Bound states of a waveguide dead end with one lead

· A ·
B C D
E · ↓

The lettered columns are 2, 2 and 3 wide, and the rows, from the top, 3, 3 and 3 high. The arrow continues its row or column to infinity. With hard walls, bound the eigenvalues λₙ of −∇² below the continuum.

Bounds are rounded outwards (lower ones down, upper ones up). Gaps and binding energies come from the printed numbers.

The lead is 3 wide, so the continuum's edge is π²/9 = 1.096623. Cutting off the lead and separating these pieces, with Neumann conditions on all sides that aren't entirely wall, can only lower any level that lies below the edge:

piece | size | hard on | levels/π²
A | 2×3 | left, right, top | too high: (1/2)² + (1/6)² = 5/18
BCD | 7×3 | left, right | (1/7)² + 0 = 1/49; (2/7)² + 0 = 4/49; too high: (1/7)² + (1/3)² = 58/441
E | 2×3 | left, right, bottom | too high: (1/2)² + (1/6)² = 5/18

With two values below 1/9, at most two levels lie there. Hard walls around BCD give 58/441, too high to show binding.

Cut each lead off. A hard wall at the cut raises the levels. A Robin wall with the coefficient κ = √(t − ε), where t is that lead's threshold, can only lower any level that lies below the energy ε. With ε at the edge, finite elements (Lehmann–Goerisch from below, Ritz from above) bracket the count:

lead kept, in widths | Robin levels ≥ | hard levels ≤ | count | time
0 | 0.8698, 1.397 | 1.116 | 0 to 1 | 0.2 s
1/2 | 0.9444, 1.310 | 1.011, 1.491 | 1 | 0.2 s
3/2 | 0.9671, 1.187 | 0.9746, 1.326 | 1 | 0.3 s

Putting ε at the level gives the lower bound below, and trial tails that decay at the rate κ give the upper one. Binding is the edge minus the upper bound.

n | κ | lower | upper | binding/edge | gap/binding
1 | 0.3547 | 0.970684 | 0.970707 | 11.5% | 0.018%

So exactly one level lies below the edge. The maps give the trial probabilities in percent (uncertified).

n = 1, with 18% in the lead:
 ·  1  ·
 6 31 44
<1  ·  ·